Necessary and sufficient conditions for the well r²/(1 + r)⁷ to bind

In the continuum in three dimensions, H = −∇² − g v(r) (ħ = 1, mass ½), with v(r) = r²/(1 + r)⁷. For angular momenta ℓ = 0, 1, 2, 4, 5, 6 and 15, bound the coupling at which the first bound state appears.

Bounds and their coefficients are rounded outwards (lower bounds down, sufficient couplings up). The table of lower bounds and the errors come from the printed numbers.

With t = ln r and λ = ℓ + ½, a sector binds exactly when some w(t), which stands for √r times the radial function, has ∫(w′² + λ²w²) dt < g∫q w² dt, where q = r²v. Hölder's inequality and the sharp Sobolev inequality on the line then require g^p I(p) ≥ C(2λ)^(2p−1), with I(p) = ∫q^p dt and C = p^p Γ(p)²/((p − 1)^(p−1) Γ(2p)) (Glaser–Martin–Grosse–Thirring). p = 1 is Bargmann's condition. Below, y = 1 + r.

I(1) = ∫₁^∞ [1/y⁴ − 3/y⁵ + 3/y⁶ − 1/y⁷] dy = 1/3 − 3/4 + 3/5 − 1/6 = 1/60 ≈ 0.0166667, so g ≥ 120λ
I(5/4) = ∫ r⁴/(1 + r)^(35/4) dr ≈ 0.00447933, so g ≥ 195.16λ^(6/5)
I(3/2) = ∫ r⁵/(1 + r)^(21/2) dr = 512/415701 ≈ 0.00123165, so g ≥ 222.25λ^(4/3)
I(2) = ∫₁^∞ [1/y⁷ − 7/y⁸ + 21/y⁹ − 35/y¹⁰ + 35/y¹¹ − 21/y¹² + 7/y¹³ − 1/y¹⁴] dy = 1/6 − 1 + 21/8 − 35/9 + 7/2 − 21/11 + 7/12 − 1/13 = 1/10296 ≈ 0.0000971251, so g ≥ 234.33λ^(3/2)
I(3) = ∫₁^∞ [1/y¹⁰ − 11/y¹¹ + 55/y¹² − 165/y¹³ + 330/y¹⁴ − 462/y¹⁵ + 462/y¹⁶ − 330/y¹⁷ + 165/y¹⁸ − 55/y¹⁹ + 11/y²⁰ − 1/y²¹] dy = 1/9 − 11/10 + 5 − 55/4 + 330/13 − 33 + 154/5 − 165/8 + 165/17 − 55/18 + 11/19 − 1/20 = 1/1511640 ≈ 6.61533×10⁻⁷, so g ≥ 221.61λ^(5/3)
I(4) = 1/208606320 ≈ 4.79372×10⁻⁹, so g ≥ 206.21λ^(7/4)
I(6) = 1/3638027530800 ≈ 2.74874×10⁻¹³, so g ≥ 185.03λ^(11/6)
p → ∞ is Hardy's bound. q peaks at r ≈ 1.33, where dq/dr = −r³(3r − 4)/(1 + r)⁸ vanishes, and q ≤ 0.0083931 gives g ≥ 119.14λ².

The resulting lower bounds on g are:
ℓ | p = 1 | 5/4 | 3/2 | 2 | 3 | 4 | 6 | ∞
0 | 60.0 | 84.9 | 88.199 | 82.8 | 69.8 | 61.3 | 51.9 | 29.7
1 | 180 | 317 | 381 | 430.4 | 435.5 | 419 | 389 | 268
2 | 300 | 586 | 754 | 926 | 1020.5 | 1024.9 | 992 | 744
4 | 540 | 1186 | 1651 | 2236 | 2718 | 2867 | 2916.0 | 2412
5 | 660 | 1509 | 2157 | 3022 | 3797 | 4073 | 4212.8 | 3603
6 | 780 | 1844 | 2696 | 3883 | 5017 | 5456 | 5722 | 5033
15 | 1860 | 5233 | 8589 | 14299 | 21353 | 24968 | 28152 | 28623

Martin's s-wave condition is g² ∫v dr ∫r²v dr ≥ 1. Here ∫v dr = 1/4 − 2/5 + 1/6 = 1/60 ≈ 0.0166667 and ∫r²v dr = 1/2 − 4/3 + 3/2 − 4/5 + 1/6 = 1/30 ≈ 0.0333333, so g ≥ 42.4.

Any trial w gives a sufficient coupling, the left side's integral over the right's. Calogero's has a kink at r = R, and the Sobolev optimizers are smooth.
ℓ = 0: √min(r/R, R/r) with R = 1.4 gives 1/0.0096960, or 103.2. √sech(ln(r/1.4)) gives (3π/8)/0.0133432, or 88.292.
ℓ = 1: min(r/R, R/r)^(3/2) with R = 1.4 gives 3/0.0048744, or 616. sech²(3 ln(r/1.4)/4) gives (24/5)/0.0108445, or 442.7.
ℓ = 2: min(r/R, R/r)^(5/2) with R = 1.3 gives 5/0.0031631, or 1581. sech³(5 ln(r/1.4)/6) gives (64/7)/0.00887555, or 1030.2.
ℓ = 4: min(r/R, R/r)^(9/2) with R = 1.3 gives 9/0.0018270, or 4927. sech⁵(9 ln(r/1.3)/10) gives (1536/77)/0.00683210, or 2919.8.
ℓ = 5: min(r/R, R/r)^(11/2) with R = 1.3 gives 11/0.0015044, or 7312. sech⁵(11 ln(r/1.3)/10) gives (512/21)/0.00576802, or 4227.0.
ℓ = 6: min(r/R, R/r)^(13/2) with R = 1.3 gives 13/0.0012778, or 10174. sech⁸(13 ln(r/1.3)/16) gives (32768/935)/0.00607385, or 5770.
ℓ = 15: min(r/R, R/r)^(31/2) with R = 1.3 gives 31/0.000540224, or 57384. sech⁸(31 ln(r/1.3)/16) gives (1015808/12155)/0.00271488, or 30783.

A validated node count gives the true thresholds, and relative errors are measured from the middle of its interval. The table has them for the better upper bound and for the best finite p above. Its last columns share out the latter's loss, unless that is negligible, between the two inequalities, in the true state (uncertified).
ℓ | between | upper bound's error | p | its error | Hölder's share | Sobolev's
0 | 88.2716 and 88.2717 | 0.023% | 3/2 | 0.082% | 89% | 11%
1 | 439.49 and 439.50 | 0.73% | 3 | 0.91% | 60% | 40%
2 | 1027.41 and 1027.42 | 0.27% | 4 | 0.24% | 58% | 42%
4 | 2916.933 and 2916.934 | 0.098% | 6 | 0.032% | 59% | 41%
5 | 4218.92 and 4218.93 | 0.19% | 6 | 0.15% | 53% | 47%
6 | 5759.1 and 5759.2 | 0.19% | 6 | 0.65% | 52% | 48%
15 | 30343.5 and 30343.6 | 1.4% | 6 | 7.2% | 52% | 48%